One electron on the bare nuclei of C₅H₆ (SMILES C#CCC=C)

The 11 nuclei of C₅H₆ are fixed by this idealized Z-matrix, in bohr and degrees:
C1
C2 C1 2.25
C3 C2 2.8 C1 180
C4 C3 2.85 C2 110
C5 C4 2.55 C3 125 C2 120
H6 C1 2 C2 180
H7 C3 2.05 C2 110 C4 −120
H8 C3 2.05 C2 110 C4 125
H9 C4 2.05 C3 117 C2 −60
H10 C5 2.05 C4 121 C3 180
H11 C5 2.05 C4 122 C3 0
One nonrelativistic electron in ℝ³ has H = −½Δ − Σ Zᵢ/rᵢ in atomic units. We enclose the deepest levels of this ion, C₅H₆³⁵⁺.

Bounds are rounded outwards (lower ones down, upper ones up). Percentages come from the printed numbers.

Near a nucleus Z, the other 10 attract by Φ + U₁ + U₂ + …, where the multipole Uₗ has the angular mean square (Mₗrˡ)²/(2l+1), so M₁ is the field. Its 1s level should be near e = −Z²/2 − Φ. Distances are shown rounded, but all sums use them unrounded.
C1: Φ = 6/2.25 + 6/5.05 + 6/6.59 + 6/8.56 + 1/2 + 2×1/6.07 + 1/6.89 + 1/10.0 + 1/9.20 ≈ 6.649, so e ≈ −24.649. The fields, 1.2 from C2, 0.25 from H6, 0.24 from C3, 0.14 from C4 and 6 more, combine to M₁ = 1.46; M₂ = 0.731 and M₃ = 0.184.
C2: Φ = 6/2.25 + 6/2.8 + 6/4.63 + 6/6.68 + 1/4.25 + 2×1/3.996 + 1/5.28 + 1/8.33 + 1/7.29 ≈ 8.187, so e ≈ −26.187. The fields, 1.2 from C1, 0.77 from C3, 0.28 from C4, 0.13 from C5 and 6 more, combine to M₁ = 0.250; M₂ = 0.877 and M₃ = 0.136.
C3: Φ = 6/5.05 + 6/2.8 + 6/2.85 + 6/4.79 + 1/7.05 + 2×1/2.05 + 1/4.20 + 1/6.65 + 1/5.30 ≈ 8.383, so e ≈ −26.383. The fields, 0.77 from C2, 0.74 from C4, 0.26 from C5, 0.24 from H7 and 6 more, combine to M₁ = 0.867; M₂ = 0.248 and M₃ = 0.242.
C4: Φ = 6/6.59 + 6/4.63 + 6/2.85 + 6/2.55 + 1/8.46 + 2×1/4.01 + 1/4.11 + 1/2.05 + 1/4.03 ≈ 8.261, so e ≈ −26.261. The fields, 0.92 from C5, 0.74 from C3, 0.28 from C2, 0.24 from H9 and 6 more, combine to M₁ = 0.731; M₂ = 0.492 and M₃ = 0.239.
C5: Φ = 6/8.56 + 6/6.68 + 6/4.79 + 6/2.55 + 1/10.4 + 1/6.07 + 1/5.12 + 1/3.95 + 2×1/2.05 ≈ 6.890, so e ≈ −24.890. The fields, 0.92 from C4, 0.26 from C3, 0.24 from H10, 0.24 from H11 and 6 more, combine to M₁ = 1.22; M₂ = 0.443 and M₃ = 0.212.

Cutting space into disjoint balls and their exterior, with Neumann conditions, lowers every level. For a nucleus alone in a ball of radius d, the slopes of hydrogen's regular s and p solutions at Zd give floors, in units of Z²: C (d = 0.9) has its first two levels above −0.504×36 and −0.183×36; H (d = 0.6) has no level under −2.557. In C3's ball the others attract by at most Σ Z/(distance − 0.9) ≈ 6/4.15 + 6/1.9 + 6/1.95 + 6/3.89 + 1/6.15 + 2×1/1.15 + 1/3.30 + 1/5.75 + 1/4.40, which rounds up to 11.9. The exterior's potential is harmonic, so it is lowest on some ball's surface. For each ball, here are that attraction, the floors under its first two levels, and the floor under the potential on its surface.
ball | others | first | second | surface
C1 | 9.5 | −27.7 | −16.1 | −16.2
C2 | 11.8 | −30.0 | −18.4 | −18.5
C3 | 11.9 | −30.1 | −18.5 | −18.6
C4 | 11.7 | −29.9 | −18.3 | −18.4
C5 | 9.7 | −27.9 | −16.3 | −16.4
H8 (the worst H) | 11.2 | −13.8 | – | −12.9
So at most 5 levels lie under ρ = −18.6, set by C3's surface, and the ground energy is at least −30.1, against −648 for the united atom.

With that count, Temple's lower bound lies about σ²/(−18.6 − e) under the energy of a trial function with variance σ². A plain 1s has σ² ≈ M₁²/Z² + 9M₂²/2Z⁴ + 45M₃²/Z⁶. The factor 1 + Σ Uₗ(1/(lZ²) + r/((l+1)Z)), over l ≤ L, cancels those multipoles and gains about 9M₁²/4Z⁴ + 15M₂²/2Z⁶ + 525M₃²/8Z⁸.
C1: σ² ≈ 1.46²/36 + 0.731²/288 + 0.184²/1037 ≈ 0.061, and with every remainder bounded it is at most 0.062, costing 0.062/6.05 = 0.010. Polarizing gains 0.0037 + 8.6×10⁻⁵ + 1.3×10⁻⁶, and leaves σ² ≤ 0.0028, 0.00027, 0.00020 for L = 1, 2, 3.
C2: σ² ≈ 0.250²/36 + 0.877²/288 + 0.136²/1037 ≈ 0.0044, and with every remainder bounded it is at most 0.0046, costing 0.0046/7.59 = 0.00061. Polarizing gains 0.00011 + 0.00012 + 7.2×10⁻⁷, and leaves σ² ≤ 0.0028, 4.8×10⁻⁵, 2.6×10⁻⁵ for L = 1, 2, 3.
C3: σ² ≈ 0.867²/36 + 0.248²/288 + 0.242²/1037 ≈ 0.021, and with every remainder bounded it is at most 0.022, costing 0.022/7.78 = 0.0028. Polarizing gains 0.0013 + 9.9×10⁻⁶ + 2.3×10⁻⁶, and leaves σ² ≤ 0.00033, 9.6×10⁻⁵, 2.4×10⁻⁵ for L = 1, 2, 3.
C4: σ² ≈ 0.731²/36 + 0.492²/288 + 0.239²/1037 ≈ 0.016, and with every remainder bounded it is at most 0.016, costing 0.016/7.66 = 0.0021. Polarizing gains 0.00093 + 3.9×10⁻⁵ + 2.2×10⁻⁶, and leaves σ² ≤ 0.00095, 8.7×10⁻⁵, 1.6×10⁻⁵ for L = 1, 2, 3.
C5: σ² ≈ 1.22²/36 + 0.443²/288 + 0.212²/1037 ≈ 0.042, and with every remainder bounded it is at most 0.043, costing 0.043/6.29 = 0.0068. Polarizing gains 0.0026 + 3.2×10⁻⁵ + 1.8×10⁻⁶, and leaves σ² ≤ 0.0011, 0.00015, 8.1×10⁻⁵ for L = 1, 2, 3.

Lehmann's method treats the 5 functions together: if (H−λ)(H−ρ) is negative on the span of m of them, m levels lie between λ and ρ. Terms between sites are bounded by Cauchy–Schwarz. This and Ritz's upper bounds take 0.6 s of interval arithmetic. The table has each level's enclosure without polarization, its widths before rounding as L grows, and the best enclosure.
level | near | L=0 | widths at L=1, 2, 3 | best | width/Φ
1 | C3 | [−26.3857, −26.3828] | 4×10⁻⁵, 1×10⁻⁵, 6×10⁻⁶ | [−26.384223, −26.384216] | 8×10⁻⁵%
2 | C4 | [−26.2627, −26.2605] | 0.0001, 1×10⁻⁵, 4×10⁻⁶ | [−26.261509, −26.261504] | 6×10⁻⁵%
3 | C2 | [−26.18768, −26.18706] | 0.0004, 1×10⁻⁵, 7×10⁻⁶ | [−26.187307, −26.187299] | 0.0001%
4 | C5 | [−24.8970, −24.8902] | 0.0002, 2×10⁻⁵, 1×10⁻⁵ | [−24.89286, −24.89284] | 0.0003%
5 | C1 | [−24.660, −24.648] | 0.0005, 5×10⁻⁵, 4×10⁻⁵ | [−24.65267, −24.65262] | 0.0008%

The C levels spread over at least 1.73, from C3 up to C1. To more digits C1's e is in [−24.6488027, −24.6488026], so level 5 lies between 0.00381 and 0.00387 below it. The balls' −30.1 was 14% too low.